Borromean windows of AAABB and its parts, in two-Yukawa wells

Particles move in the three-dimensional continuum at zero total momentum, with H = Σkᵢpᵢ² + gΣxᵢⱼ v(rᵢⱼ), p = −i∇ and v(r) = 2 exp(−3r)/r − exp(−r)/r. Here k = ħ²/2m is 1 for A and 1 for B, and x is 0 for AA, 1 for AB and 1 for BB. Like particles are bosons. For AAB, ABB, AAAB, AABB and AAABB, numbered as written, bound the critical g above which H has negative spectrum. Which can be bound while none of their parts is?

Bounds are rounded outwards (lower ones down, upper ones up), which can only narrow a proved window. The table's ratios come from the printed bounds, and are also rounded outwards.

Counting nodes at zero energy shows that p² + gv first binds at g₀ ∈ [2.9453, 2.9454]. So a pair binds at g₀(kᵢ + kⱼ)/x, which is in [5.890, 5.891] for AB and [5.890, 5.891] for BB.
If the kinetic energy T is at least Σaᵢⱼpᵢⱼ², with each pᵢⱼ conjugate to rᵢⱼ, then H ≥ 0 for g ≤ g₀ min(a/x). The naive shares (kᵢ + kⱼ)/(number of bodies − 1) drop each pair's overall motion, and Hall and Post's (kᵢ + kⱼ)(mᵢ + mⱼ)/Σm do not. Better still, take a simplex with squared edges Dᵢⱼ, put (Dⱼₗ − Dᵢₗ)/2Dᵢⱼ of each spectator's pₗ into pᵢⱼ, match T whenever pᵢ = −pⱼ and the rest vanish, and tune D until a is nearly proportional to x. Shares and their equations are exact rationals, used unrounded, and decimals of a/x are rounded down. In the other direction, a trial state has negative energy above g = ⟨T⟩/⟨−Σxv⟩.

AAB. For AB, the naive a/x = 1 gives 2.945, and Hall and Post's 4/3 gives 3.927. Edges D₁₂ = 38 and D₁₃ = 26 give p₁₂ = (p₁ − p₂)/2 and p₁₃ = (p₁ − p₃)/2 − (3/13)p₂. Matching needs
a₁₂ + (361/338) a₁₃ = 2
(1/4) a₁₂ + (725/676) a₁₃ = 2
so T = (4/363) p₁₂² + (676/363) (p₁₃² + p₂₃²). Now a/x ≥ 1.862, and nothing binds up to 5.484.

ABB. For AB and BB, the naive a/x = (1, 1) gives 2.945, and Hall and Post's (4/3, 4/3) gives 3.927. Edges D₁₂ = 1 and D₂₃ = 1 give p₁₂ = (p₁ − p₂)/2 and p₂₃ = (p₂ − p₃)/2. Matching needs
(5/4) a₁₂ + (1/4) a₂₃ = 2
(1/2) a₁₂ + a₂₃ = 2
so T = (4/3) (p₁₂² + p₁₃²) + (4/3) p₂₃². Now a/x ≥ (4/3, 4/3), and nothing binds up to 3.927.

AAAB. For AB, the naive a/x = 2/3 gives 1.963, and Hall and Post's 1 gives 2.945. Edges D₁₂ = 136 and D₁₄ = 91 give p₁₂ = (p₁ − p₂)/2 and p₁₄ = (p₁ − p₄)/2 − (45/182)(p₂ + p₃). Matching needs
(3/2) a₁₂ + 1.1168 a₁₄ ≈ 2
(1/2) a₁₂ + 1.1278 a₁₄ ≈ 2
so T ≈ 0.01939 (p₁₂² + p₁₃² + p₂₃²) + 1.765 (p₁₄² + p₂₄² + p₃₄²). Now a/x ≥ 1.764, and nothing binds up to 5.195.

AABB. For AB and BB, the naive a/x = (2/3, 2/3) gives 1.963, and Hall and Post's (1, 1) gives 2.945. Edges D₁₂ = 98, D₁₃ = 75 and D₃₄ = 63 give p₁₂ = (p₁ − p₂)/2, p₁₃ = (p₁ − p₃)/2 − (23/150)p₂ − (2/25)p₄ and p₃₄ = (p₃ − p₄)/2. Matching needs
a₁₂ + 1.7074 a₁₃ ≈ 2
(1/4) a₁₂ + 1.4620 a₁₃ + (1/4) a₃₄ ≈ 2
0.7056 a₁₃ + a₃₄ = 2
so T ≈ 0.01170 p₁₂² + 1.165 (p₁₃² + p₁₄² + p₂₃² + p₂₄²) + 1.178 p₃₄². Now a/x ≥ (1.164, 1.178), and nothing binds up to 3.428.

AAABB. For AB and BB, the naive a/x = (1/2, 1/2) gives 1.472, and Hall and Post's (4/5, 4/5) gives 2.356. Edges D₁₂ = 49, D₁₄ = 36 and D₄₅ = 27 give p₁₂ = (p₁ − p₂)/2, p₁₄ = (p₁ − p₄)/2 − (13/72)(p₂ + p₃) − (1/8)p₅ and p₄₅ = (p₄ − p₅)/2. Matching needs
(3/2) a₁₂ + 1.8526 a₁₄ ≈ 2
(1/2) a₁₂ + 1.6009 a₁₄ + (1/4) a₄₅ ≈ 2
(27/32) a₁₄ + a₄₅ = 2
so T ≈ 0.0008325 (p₁₂² + p₁₃² + p₂₃²) + 1.079 (p₁₄² + p₁₅² + p₂₄² + p₂₅² + p₃₄² + p₃₅²) + 1.090 p₄₅². Now a/x ≥ (1.078, 1.089), and nothing binds up to 3.175.

Sums of correlated Gaussians (their number and time in brackets) give upper bounds. The last column is the critical g relative to the g at which one of the cluster's pairs first binds, so it is at most 1.
cluster | critical g ≥ | ≤, small basis | ≤, large basis | ratio
AAB | 5.484 | 5.957 (8, 0.2 s) | 5.852 (32, 1.1 s) | [0.930, 0.994]
ABB | 3.927 | 4.768 (8, 0.2 s) | 4.706 (32, 1.4 s) | [0.666, 0.799]
AAAB | 5.195 | 5.898 (6, 0.2 s) | 5.777 (28, 3.5 s) | [0.881, 0.981]
AABB | 3.428 | 4.319 (10, 0.7 s) | 4.288 (48, 16 s) | [0.581, 0.729]
AAABB | 3.175 | 4.084 (6, 1.2 s) | 4.033 (28, 20 s) | [0.538, 0.685]
AAB is bound with no bound part for 5.852 < g ≤ 5.890. ABB is bound with no bound part for 4.706 < g ≤ 5.890. AAAB has negative spectrum before any pair does, but AAB is only excluded up to 5.484, so which of them binds first is undecided. AABB has negative spectrum before any pair does, but ABB is only excluded up to 3.927, so which of them binds first is undecided. AAABB has negative spectrum before any pair does, but AABB is only excluded up to 3.428, so which of them binds first is undecided.